Closed-walk bounds for the Γ-matrix Kitaev model on the pendant-spin diamond lattice, K = (3, 1)

Spins 3/2, each with five anticommuting Hermitian matrices Γ that square to 1, sit on the infinite diamond lattice with one extra site hanging from every site. Its 3D cell has four sites (A1, A2, B1, B2), and A2(1,0,0) is A2 shifted by (1,0,0) cells. Each cell's six bonds form two symmetry classes:
class 1, K₁ = 3: A1–A2, A1–A2(1,0,0), A1–A2(0,1,0), A1–A2(0,0,−1) (making a connected net)
class 2, K₂ = 1: A1–B1, A2–B2 (to the pendant sites, making dimers)
A site uses a different Γ for each of its bonds in H = Σ K ΓᵢΓⱼ. Bound the ground-state energy per site, e, without assuming a flux sector.

Bounds are rounded outwards (lower ones down, upper ones up). Gaps come from the printed bounds.

Kitaev's mapping turns H into free Majorana fermions with conserved bond signs uᵢⱼ = −uⱼᵢ = ±1. For the best signs, e = −⟨|ε|⟩/2, averaged over the eigenvalues ε of Mᵢⱼ = iKuᵢⱼ. Row sums show |ε| ≤ 13. The moments μₙ = ⟨εⁿ⟩ count closed walks, and odd loops cancel against their reverses. Let w₁, w₂, w₃, w₄, w₅ be the mean product of iu around these loops, from −1 (π flux) to 1:
w₁: A1–A2(1,0,0)–A1(1,0,0)–A2(1,1,0)–A1(0,1,0)–A2(0,1,0), four hexagons a cell
w₂: A1–A2–A1(0,0,1)–A2(0,1,1)–A1(0,1,1)–A2(1,1,1)–A1(1,0,1)–A2(1,0,0), six octagons a cell
w₃: A1–A2–A1(0,0,1)–A2(1,0,1)–A1(1,0,1)–A2(1,0,0)–A1(1,0,0)–A2(1,1,0)–A1(0,1,0)–A2(0,1,0), 24 decagons a cell
w₄: A1–A2(1,0,0)–A1(1,0,0)–A2(1,0,−1)–A1(1,0,−1)–A2(1,1,−1)–A1(0,1,−1)–A2(0,1,−1)–A1(0,1,0)–A2(0,1,0), twelve decagons a cell
w₅: A1–A2(1,0,0)–A1(1,0,0)–A2(1,1,0)–A1(1,1,0)–A2(1,2,0)–A1(0,2,0)–A2(0,2,0)–A1(0,1,0)–A2(0,1,0), twelve decagons a cell
With ΣK² = 37 at A1 and 1 at B1,
  μ₂ = 19
  μ₄ = 1207
  μ₆ = 91531 + 8748w₁
  μ₈ = 7562287 + 1959552w₁ + 157464w₂
  μ₁₀ = 658119619 + 306180000w₁ + 44089920w₂ + 7085880w₃ + 3542940w₄ + 3542940w₅

Cauchy–Schwarz gives e ≥ −√μ₂/2 ≥ −2.1795. An even polynomial that touches t = |ε| from above at 5/2 and 9 uses more:
  1253475 + 256531t² − 3152t⁴ + 16t⁶ − 1095030t = (2t − 5)²(t − 9)²(619 + 92t + 4t²) ≥ 0.
Averaging gives 1095030⟨|ε|⟩ ≤ 3787596 + 139968w₁, which is at most 3927564, at w₁ = 1. So e ≥ −109099/60835 > −1.7934.

For a trial sector, take u = 1 along each bond as listed, but −1 on A1–A2(1,0,0), repeated in every cell. Then w₁ = 1, w₂ = 1, w₃ = 1, w₄ = 1 and w₅ = 1, and this sector has μ₄ = 1207 and μ₆ = 100279. Hölder's inequality gives e ≤ −√(μ₂³/μ₄)/2 ≤ −1.1919, and polynomials under |ε| of degree 8, 12 and 32 give −1.3373, −1.3790 and −1.4203. An uncertified band sum is −1.4643.

Any even polynomial above |ε| on [0, 13] bounds e from below once every loop is given its worst flux. A linear program picks one of each degree, and Sturm's theorem checks it. The last two columns describe the uncertified optimum, and like the gap they use the loop relations.
degree | loop types | e ≥ | with loop relations | relative gap to −1.4203 | touches at t | w₁, w₂, w₃, w₄
2 | 0 | −2.1795 | −2.1795 | 53% | 4.4 | –
4 | 0 | −1.9969 | −1.9969 | 41% | 3.7, 13.0 | –
6 | 1 | −1.7921 | −1.7921 | 26% | 2.5, 9.2 | 1
8 | 2 | −1.7558 | −1.7377 | 22% | 2.1, 8.5, 13.0 | 1, 1
10 | 5 | −1.6936 | −1.6553 | 17% | 1.6, 7.0, 10.7 | 1, 1, 1, 1
12 | 13 | −1.6896 | −1.6287 | 15% | 1.4, 6.5, 10.3, 13.0 | 1, 1, 1, 1
14 | 56 | −1.6887 | −1.6083 | 13% | 1.3, 6.0, 8.8, 10.4 | 0.34, −0.31, 0.34, 0.34
Two loops of type 1 merge into one of type 2, whose sign is their product. That relation requires 2w₁ − w₂ ≤ 1. Without the relations, the optimum at degree 8 has w₁ = 1 and w₂ = −1, which makes the left side 3.

The best lower bound is the table's entry for degree 14 with loop relations, from a separate polynomial that isn't printed. So −1.6083 ≤ e ≤ −1.4203. The 0.188 between the bounds is too wide for this energy argument to fix the sign of w₁, w₂ or w₃. Only w₁, w₂ and w₃ were tested in this way.